Is there a gap in a qubit chain with the moves 001 ↔ 010 and 011 ↔ 110?

Each site of an infinite chain has the states |0⟩, |1⟩, and H = Σhᵢ, where hᵢ acts on 3 consecutive sites as P₁ + P₂ + P₃, with orthogonal projectors on
P₁: |001⟩ − 2|010⟩
P₂: 2|011⟩ − |110⟩
P₃: the span of |100⟩, |101⟩
Bound Δ, the infimum of the positive spectrum over all finite defects and domain walls between zero-energy states.

All bounds are rounded outwards (lower ones down, upper ones up). The percentage width comes from the printed bounds, as does the percentage after “at least”, which is rounded down.

The moves conserve the count N(1). Up to period 3, the repeating patterns on which no term acts are 0 and 1.

Upper bounds. H maps a finite defect in such patterns only to other shapes and positions of it, and any positive level among these is at least Δ (z is the Bloch phase per step, tried at ±1). A search of hundreds of defects for low levels gave these examples:
- …000 1 000… only hops, in steps of 1. On it 5H = 10 − 2z − 2z⁻¹. At z = 1 this is 6/5.
- …000 1011100 111… reaches more than 1000 shapes. Keeping 3, 10, 40, 200, 1000 of them, always adding the narrowest neighbour (widths up to 7, 7, 7, 9, 11), and minimizing ⟨H²⟩/⟨H⟩, which ignores zero modes, gives Δ ≤ 3.21, 0.844, 0.8295, 0.8292, 0.8292.

On 4 sites, h₁+h₂ splits the strings on which it acts into connected classes:
0001 0010 0100: [[1,−2,0], [−2,5,−2], [0,−2,9]]/5, characteristic polynomial (x − 1)(25x² − 50x + 1), eigenvalues (5 − 2√6)/5, 1, (5 + 2√6)/5
0011 0101 0110 1100: [[5,−2,−2,0], [−2,9,0,0], [−2,0,5,−2], [0,0,−2,6]]/5, characteristic polynomial (x − 1)(x − 2)(25x² − 50x + 17), eigenvalues (5 − 2√2)/5, 1, (5 + 2√2)/5, 2
0111 1101: [[4,−2], [−2,6]]/5, characteristic polynomial 5x² − 10x + 4, eigenvalues (5 − √5)/5, (5 + √5)/5
1000: 1
1001 1010: [[6,−2], [−2,9]]/5, eigenvalues 1, 2
1011 1110: [[9,−2], [−2,1]]/5, characteristic polynomial 5x² − 10x + 1, eigenvalues (5 − 2√5)/5, (5 + 2√5)/5

On 5 sites, h₁+h₂+h₃ has these lowest classes:
00001 00010 00100 01000: [[1,−2,0,0], [−2,5,−2,0], [0,−2,10,−2], [0,0,−2,9]]/5, characteristic polynomial (x − 1)(25x³ − 100x² + 97x − 2), eigenvalues 0.0211, 1, 1.59, 2.39
00011 00101 00110 01001 01010 01100 11000: [[5,−2,−2,0,0,0,0], [−2,10,0,−2,0,0,0], [−2,0,6,0,−2,−2,0], [0,−2,0,10,−2,0,0], [0,0,−2,−2,13,0,0], [0,0,−2,0,0,10,−2], [0,0,0,0,0,−2,6]]/5, eigenvalues 0.526, 1.01, 1.30, 8/5, …
00111 01011 01101 01110 11001 11010: [[5,−2,−2,0,0,0], [−2,13,0,−2,0,0], [−2,0,10,0,−2,0], [0,−2,0,5,0,−2], [0,0,−2,0,7,−2], [0,0,0,−2,−2,10]]/5, characteristic polynomial (25x² − 75x + 46)(125x⁴ − 875x³ + 2105x² − 2005x + 634), eigenvalues 0.659, (15 − √41)/10, 1.15, (15 + √41)/10, …
01111 11011 11110: [[4,−2,0], [−2,10,−2], [0,−2,1]]/5, characteristic polynomial 25x³ − 75x² + 46x − 4, eigenvalues 0.104, 0.701, 2.19
10000: 1
10011 10101 10110 11100: [[10,−2,−2,0], [−2,14,0,0], [−2,0,10,−2], [0,0,−2,6]]/5, characteristic polynomial 125x⁴ − 1000x³ + 2860x² − 3440x + 1456, eigenvalues 1.00, 1.64, 2.36, 3.00
10111 11101: [[9,−2], [−2,6]]/5, eigenvalues 1, 2

A short certificate, checked exactly, is M = 0.3{h₁,h₂} + 0.7{h₂,h₃} + 0.55{h₁,h₃} + 0.45{h₂,h₄} + {h₁,h₄} + ΣᵢΣ_P aᵢ(P) Pᵢ ≥ 0, where h = ΣP:
projector | a₁, a₂, a₃, a₄ | 1 − Σa
P₁ | 0.6, −0.41, 0.15, 0.01 | 0.65
P₂ | 0.1, 0.1, 0.09, 0.06 | 0.65
P₃ | 0.01, 0, 0.2, 0.14 | 0.65
The anticommutators have total weight 1 at each distance up to 3, as in H², and farther terms commute and have products ≥ 0. So the translates of M add up to at most H² − 0.65H, and Δ ≥ 0.65.

Lower bounds. Let εₘ be the least nonzero level of m consecutive terms with open ends. Terms more than 2 apart commute, so their products are ≥ 0, and ‖h‖ ≤ 1. Squaring the block and adding its translates, as Knabe did, then gives Δ ≥ (mεₘ − 2²)/(m − 2), which no length below makes positive. More flexibly, a semidefinite program makes Σᵢⱼhᵢhⱼ/(m − |i − j|) − γΣhᵢ/m + Y⊗1 − 1⊗Y ≥ 0 on the block, where Y acts on the excited states of m − 1 terms, within each class of strings that they connect. Over all translates Y cancels and only distant products are missing, so H² ≥ γH and Δ ≥ γ.
m | largest matrix | εₘ ≥ | in the class of | unknowns in Y | γ | seconds
3 | 7 | 0.0210 | 00001 | 26 | 0.711 | 0.05
4 | 13 | 0.0211 | 000001 | 85 | 0.799 | 0.08
5 | 24 | 0.0211 | 0000001 | 289 | 0.8229 | 0.2
6 | 46 | 0.0211 | 00000001 | 1022 | 0.8278 | 0.9
7 | 86 | 0.0211 | 000000001 | – | not run | 0.2
8 | 166 | 0.0211 | 0000000001 | – | not run | 0.1
9 | 314 | 0.0211 | 00000000001 | – | not run | 0.2

What mattered at m = 6. Each version of that inequality is limited by a worst block state (uncertified), whose products at distance 0, 1, … add up to about the best γ, in units of its energy. With Y = 0 it has ≈0, ≈0, <1, 2, 55, 43% of its energy on successive terms, whereas Y forces equal shares.
version | % of its energy in the leading parts of h | products by distance | γ
Y = 0 | P₁: 64, P₃: 36 | 1.000, −1.265, 0.114, ≈0, ≈0, ≈0 | none
no products beyond distance 2 | P₂: 76, P₃: 16, P₁: 8 | 1.000, −0.143, −0.133 | 0.723
full | P₂: 81, P₃: 11, P₁: 8 | 1.000, −0.103, −0.144, 0.058, 0.014, 0.003 | 0.8278

So 0.8278 ≤ Δ ≤ 0.8292, a width of 0.17% of the upper bound. The level ε₉ ≤ 0.0212, with ≈0, ≈0, ≈0, ≈0, ≈0, <1, 2, 54, 44% of its energy on successive terms, lies at least 97% below Δ: the ends put it inside the bulk gap.